Bounds on the lowest ²Eu and ⁴A₂g levels of three electrons on four charges 3/4 (square, R = 2.5 bohr)

Three electrons move in the continuum around fixed point charges: X(1), X(2), X(3) and X(4) go round a square of side R, where R = 2.5. In atomic units Ĥ = h₁ + h₂ + h₃ + 1/r₁₂ + 1/r₁₃ + 1/r₂₃, with h = −∇²/2 − (3/4)/r_X(1) − (3/4)/r_X(2) − (3/4)/r_X(3) − (3/4)/r_X(4). Energies omit the Coulomb energy among the centres, 4·(9/16)/2.5 + 2·(9/16)/3.536 ≈ 1.218. The point group is D4h, with X(1) at (1.77, 0, 0), X(2) at (0, 1.77, 0), X(3) at (−1.77, 0, 0) and X(4) at (0, −1.77, 0). In each of the sectors ²Eu (transforming like x) and ⁴A₂g (transforming like xy(x² − y²)), the levels are E₀ ≤ E₁ ≤ …, with each multiplet counted once. Enclose E₀.

Bounds are rounded outwards (lower ones and ρ down, upper ones up). Percentage gaps come from the printed numbers.

The states of h below −0.211 are counted by the eigenvalues above 1 of its Birman–Schwinger kernel. Expanding that in 1540 Sturmians, with a bound on the rest, shows that eigenvalue number 30 is at most 0.966, so there are only 29: 5×a₁g + 5×eu + 4×a₂u + 2×b₁g + 2×b₂g + 2×eg + b₂u + b₁u. Gaussian orbitals |i⟩ approximate those, and 2×a₁g + b₁g + 2×eu + b₂g + eg more allow for correlation. Bounds on their residuals prove h ≥ Σ eᵢ|i⟩⟨i| − 0.211(1 − P), where P projects on all 39. These are the main ones used below, with their radius about the centre of charge and their e:

orbital | √⟨r²⟩ | e
1a₁g | 1.94 | −1.2632
1eu | 2.48 | −0.9353
1a₂u | 3.03 | −0.6872
1b₁g | 3.08 | −0.6321
1eg | 4.3 | −0.4503
2eu | 5.4 | −0.4258
3eu | 5.8 | −0.3001
4eu | 6.6 | −0.2728

Without repulsion a configuration has its bare energy, the sum of its e. Bazley's projection restores part of the repulsion: by Cauchy–Schwarz, 1/r₁₂ is at least the operator that is (Q r₁₂ Q)⁻¹ on a set Q of orbital pairs and 0 elsewhere. One use of it is to split Ĥ into pairs, as half the sum of hᵢ + hⱼ + 2/rᵢⱼ. Each term is then above −1.602 (³Eu) as a triplet and −1.746 (¹A₁g) as a singlet. That gives (3/4)(−1.602 − 1.746) ≥ −2.511 for doublets, which have on average 3/2 pairs of each kind, and (3/2)(−1.602) ≥ −2.403 for quartets, whose three pairs are all triplets. With the three projected repulsions kept together, a state with an electron outside P is only known to lie above the other two electrons' bound plus that electron's −0.211. That is a ceiling on the bounds, at −2.097 − 0.211 = −2.308 for doublets and −1.886 − 0.211 = −2.097 for quartets. With all pairs in Q, the sectors with the lowest bounds are:

sector | lowest configuration | bare | configurations | E₀ ≥
²Eu | (1a₁g)² 1eu | −1.2632 − 1.2632 − 0.9353 = −3.4617 | 2610 | −2.367
²A₂u | (1a₁g)² 1a₂u | −1.2632 − 1.2632 − 0.6872 = −3.2136 | 1274 | ceiling
²B₁g | (1a₁g)² 1b₁g | −1.2632 − 1.2632 − 0.6321 = −3.1585 | 1304 | ceiling
²A₁g | 1a₁g (1eu)² | −1.2632 − 0.9353 − 0.9353 = −3.1338 | 1418 | ceiling
²A₂g | 1a₁g (1eu)² | −1.2632 − 0.9353 − 0.9353 = −3.1338 | 1194 | ceiling
⁴A₂g | 1a₁g (1eu)² | −1.2632 − 0.9353 − 0.9353 = −3.1338 | 602 | −2.212
⁴Eg | 1a₁g 1eu 1a₂u | −1.2632 − 0.9353 − 0.6872 = −2.8857 | 1108 | ceiling
⁴Eu | 1a₁g 1eu 1b₁g | −1.2632 − 0.9353 − 0.6321 = −2.8306 | 1172 | ceiling
⁴A₂u | 1a₁g 1eu 1eg | −1.2632 − 0.9353 − 0.4503 = −2.6488 | 571 | ceiling
⁴A₁u | 1a₁g 1eu 1eg | −1.2632 − 0.9353 − 0.4503 = −2.6488 | 539 | ceiling

The next bare energies in ²Eu are (1a₁g)² 2eu at −2.9522, 1a₁g 1eu 1b₁g at −2.8306 and (1a₁g)² 3eu at −2.8265. The next bare energies in ⁴A₂g are 1a₁g 1eu 2eu at −2.6243, 1a₁g 1eu 3eu at −2.4986 and 1a₁g 1eu 4eu at −2.4713. With Q limited to pairs of the lowest orbitals (36 s in all), the ceiling and the first two levels' bounds are:

orbitals | ²Eu ceiling | E₀ ≥ | E₁ ≥ | ⁴A₂g ceiling | E₀ ≥ | E₁ ≥
3 | −2.330 | −2.545 | −2.537 | −2.162 | −2.393 | −2.331
4 | −2.329 | −2.544 | −2.537 | −2.116 | −2.393 | −2.331
5 | −2.328 | −2.543 | −2.460 | −2.114 | −2.329 | −2.238
7 | −2.320 | −2.535 | −2.410 | −2.108 | −2.323 | −2.226
12 | −2.319 | −2.408 | −2.387 | −2.105 | −2.228 | −2.194
17 | −2.317 | −2.384 | −2.379 | −2.104 | −2.227 | −2.166
29 | −2.316 | −2.382 | ceiling | −2.103 | −2.224 | ceiling
33 | −2.311 | −2.377 | ceiling | −2.100 | −2.220 | ceiling
39 | −2.308 | −2.367 | ceiling | −2.097 | −2.212 | ceiling

For a normalized ψ of K symmetrized correlated Gaussians, λ = ⟨Ĥ⟩ is an upper bound and r = (Ĥ − λ)ψ is the residual. If λ < ρ ≤ E₁, then (Ĥ − E₀)(Ĥ − ρ) ≥ 0, which gives Temple's E₀ ≥ λ − ‖r‖²/(ρ − λ). Even with half its kinetic energy, h is certified to stay above −1.56. So with T the electrons' kinetic energy and any s > 0, Ĥ + c ≥ (T + s)/2 for c = 4.68 + s/2. Dividing the product by Ĥ + c discounts the residual's short wavelengths, and gives the weighted bound E₀ ≥ λ − μ(ρ + c)/(ρ − λ) for a certified μ ≥ 2⟨r|(T + s)⁻¹|r⟩. Both norms are rounded up far enough to cover the rounding of λ.

²Eu has ρ = −2.308, s = 1 and c = 5.18:

K | λ | ‖r‖² | μ | Temple's bound | weighted bound | seconds
2 | −2.282 | 0.445 | 0.110 | no bound | no bound | 0.3
4 | −2.314 | 0.359 | 0.0557 | −62.2 | −28.976 | 0.7
8 | −2.334 | 0.257 | 0.0260 | −12.22 | −5.206 | 1.7
16 | −2.344 | 0.183 | 0.0115 | −7.43 | −3.262 | 4.9
32 | −2.348 | 0.124 | 0.00447 | −5.45 | −2.669 | 15
64 | −2.3503 | 0.0601 | 0.00142 | −3.78 | −2.4468 | 54
128 | −2.3508 | 0.0347 | 0.000396 | −3.162 | −2.3774 | 220

In the last row ρ − λ = 0.0428, so the weighted bound subtracts 0.000396·2.872/0.0428 ≤ 0.0266.

⁴A₂g has ρ = −2.097, s = 1 and c = 5.18:

K | λ | ‖r‖² | μ | Temple's bound | weighted bound | seconds
1 | −2.140 | 0.423 | 0.0990 | −11.98 | −9.239 | 0.2
2 | −2.179 | 0.334 | 0.0416 | −6.26 | −3.744 | 0.4
4 | −2.192 | 0.230 | 0.0219 | −4.62 | −2.903 | 1.1
8 | −2.200 | 0.152 | 0.00733 | −3.68 | −2.420 | 3.3
16 | −2.2039 | 0.0920 | 0.00245 | −3.065 | −2.2746 | 9.7
32 | −2.2048 | 0.0479 | 0.000724 | −2.650 | −2.2256 | 29
64 | −2.20506 | 0.0281 | 0.000155 | −2.466 | −2.20949 | 110

In the last row ρ − λ = 0.10806, so the weighted bound subtracts 0.000155·3.083/0.10806 ≤ 0.00443.

Here are the lower bounds together. In brackets is each one's gap to the best upper bound, relative to the ionization energy (the ion's ground energy, from a separate trial function, less this level's upper bound: −2.088 + 2.350 = 0.262 for ²Eu) and the mean electron repulsion (0.845 for ⁴A₂g).

method | ²Eu | ⁴A₂g
bare | −3.4617 (424%) | −3.1338 (110%)
pairs | −2.511 (61%) | −2.403 (23%)
Bazley, 39 orbitals | −2.367 (6.2%) | −2.212 (0.82%)
Temple | −3.162 (310%) | −2.466 (31%)
weighted | −2.3774 (10%) | −2.20949 (0.52%)
E₀ ∈ | [−2.367, −2.3508] | [−2.20949, −2.20506]

⁴A₂g − ²Eu is in [0.14131, 0.16194], and the first row whose bound on ⁴A₂g proves that order is "Bazley, 39 orbitals". Adding at most 1.219 for the centres puts ²Eu below −1.131, at least 0.287 below separated centres with one 1s electron on a charge 3/4, one 1s electron on another charge 3/4 and one 1s electron on another charge 3/4 (−9/32 − 9/32 − 9/32 = −0.84375), which is not the only way to break up. Adding at most 1.219 for the centres puts ⁴A₂g below −0.986, at least 0.142 below separated centres with one 1s electron on a charge 3/4, one 1s electron on another charge 3/4 and one 1s electron on another charge 3/4. The lowest doublet is ²Eu, as the same methods give at least −2.308 in every other sector. The lowest quartet is ⁴A₂g, as the same methods give at least −2.097 in every other sector. The last trial functions have these means, which are not bounds (Σ runs over the electrons or their pairs, and equivalent centres are averaged):

state | kinetic energy | r₁₂ | Σ1/rᵢⱼ | Σ1/r_X(1)
²Eu | 0.985 | 3.78 | 0.957 | 1.431
⁴A₂g | 1.188 | 4.03 | 0.845 | 1.413